Ising tree of seven spins with a uniform cavity mode

With Pauli matrices X, Y, Z, and no cut-off on the quanta, whose energy is the unit,
H = h + a†a + gV(a + a†), g = 0.2,
h = X₁ + X₂ + X₃ + X₄ + X₅ + X₆ + X₇ − 0.25(Z₁Z₂ + Z₂Z₃ + Z₃Z₄ + Z₄Z₅ + Z₅Z₆ + Z₅Z₇),
V = Z₁ + Z₂ + Z₃ + Z₄ + Z₅ + Z₆ + Z₇.
Enclose the lowest energy E.

Bounds are rounded outwards (lower ones down, upper ones up). Gaps come from the printed numbers.

h has the lowest level −7.094. With |A|² = A†A, dropping |a + gV|² leaves h − 0.04V² ≥ −7.527, where
V² = 7 + 2(Z₁Z₂ + Z₁Z₃ + Z₁Z₄ + Z₁Z₅ + Z₁Z₆ + Z₁Z₇ + Z₂Z₃ + Z₂Z₄ + Z₂Z₅ + Z₂Z₆ + Z₂Z₇ + Z₃Z₄ + Z₃Z₅ + Z₃Z₆ + Z₃Z₇ + Z₄Z₅ + Z₄Z₆ + Z₄Z₇ + Z₅Z₆ + Z₅Z₇ + Z₆Z₇).
The bound ignores the commutators
C = [h, V] = −2i(Y₁ + Y₂ + Y₃ + Y₄ + Y₅ + Y₆ + Y₇),
D = [V, C] = −4(X₁ + X₂ + X₃ + X₄ + X₅ + X₆ + X₇),
C†C = 28 + 8(Y₁Y₂ + Y₁Y₃ + Y₁Y₄ + Y₁Y₅ + Y₁Y₆ + Y₁Y₇ + Y₂Y₃ + Y₂Y₄ + Y₂Y₅ + Y₂Y₆ + Y₂Y₇ + Y₃Y₄ + Y₃Y₅ + Y₃Y₆ + Y₃Y₇ + Y₄Y₅ + Y₄Y₆ + Y₄Y₇ + Y₅Y₆ + Y₅Y₇ + Y₆Y₇).

Eigenstates have ⟨[H, Va]⟩ = ⟨(C − V)a − gV²⟩ = 0. Adding cg times this and its adjoint turns the square into |a + g(1 − c)V − gcC|², and leaves h − g²[(1 + c²)V² − c(1 − c)D + c²C†C]. Its lowest level, a lower bound on E for any c, is at least −7.416 at c = 0.15, −7.400 at 0.2, −7.395 at 0.25, −7.401 at 0.3 and −7.445 at 0.4 (near the best of eleven values tried, 60 ms in all). For c = 0.25 the operator is
h − 0.0425V² + 0.0075D − 0.0025C†C = −0.3675 + 0.97(X₁ + X₂ + X₃ + X₄ + X₅ + X₆ + X₇) − 0.02(Y₁Y₂ + Y₁Y₃ + Y₁Y₄ + Y₁Y₅ + Y₁Y₆ + Y₁Y₇ + Y₂Y₃ + Y₂Y₄ + Y₂Y₅ + Y₂Y₆ + Y₂Y₇ + Y₃Y₄ + Y₃Y₅ + Y₃Y₆ + Y₃Y₇ + Y₄Y₅ + Y₄Y₆ + Y₄Y₇ + Y₅Y₆ + Y₅Y₇ + Y₆Y₇) − 0.335(Z₁Z₂ + Z₂Z₃ + Z₃Z₄ + Z₄Z₅ + Z₅Z₆ + Z₅Z₇) − 0.085(Z₁Z₃ + Z₁Z₄ + Z₁Z₅ + Z₁Z₆ + Z₁Z₇ + Z₂Z₄ + Z₂Z₅ + Z₂Z₆ + Z₂Z₇ + Z₃Z₅ + Z₃Z₆ + Z₃Z₇ + Z₄Z₆ + Z₄Z₇ + Z₆Z₇).

The adiabatic bound works with the coordinate q = (a + a†)/2 instead. The zero-point energy of an oscillator of frequency κ gives a†a ≥ (1 − κ²)q² − (1 − κ)/2, and what is left can be minimized at each q. The lowest level of h + 0.4qV is concave in q, so it lies above its chords, and its slope is at most 2.8 in size. At q = 0, ±0.2, …, ±1.6 it is at least −7.095, −7.131, −7.237, −7.406, −7.63, −7.899, −8.206, −8.545, −8.91. With κ = 0.45 the worst piece is −6.734 − 1.12q + 0.7975q² − 0.275, at q ≈ 0.702, so E ≥ −7.403. A finer and wider grid gives −7.396 at κ = 0.45, and a coherent state at q = 0 gives E ≤ −7.094.

Ritz gives −7.233 with 1 quantum, −7.269 with 2, −7.28216 with 4 and −7.2828855 with 8. From below, E ≥ x if every 128×128 pivot Fₙ = h + n − x − (n + 1)g²VFₙ₊₁⁻¹V is positive, where a completed square shows Fₙ ≥ n/2 for large n. With that and Ritz at 20 quanta, E is in [−7.2828861, −7.2828860] (0.5 s). Relative to the shift from h's level (≈ 0.189) the gaps are 129% (square), 59% (commutator) and 60% (adiabatic).

uncertified means | h | V² | D | C†C
lowest level at c = 0 | −6.99 | 13.39 | 26.64 | 13.66
at c = 0.25 | −6.98 | 13.73 | 26.53 | 13.32
Ritz state, with ⟨a†a⟩ ≈ 0.16 | −6.91 | 12.34 | 26.42 | 21.17

As g varies, with the lower bounds on the left:
g | square | commutator (c) | adiabatic (κ) | E | coherent state
0.05 | −7.117 | −7.109 (0.25) | −7.110 (0.97) | [−7.103, −7.102] | −7.094
0.1 | −7.187 | −7.154 (0.25) | −7.155 (0.88) | [−7.131, −7.130] | −7.094
0.15 | −7.315 | −7.240 (0.25) | −7.245 (0.7) | [−7.185, −7.184] | −7.094
0.2 | −7.527 | −7.395 (0.25) | −7.396 (0.45) | [−7.283, −7.282] | −7.094
0.3 | −8.478 | −8.313 (0.15) | −8.483 (0.1) | [−8.085, −8.084] | −8.002
0.4 | −10.883 | −10.805 (0.1) | −11.149 (0.05) | [−10.686, −10.685] | −10.656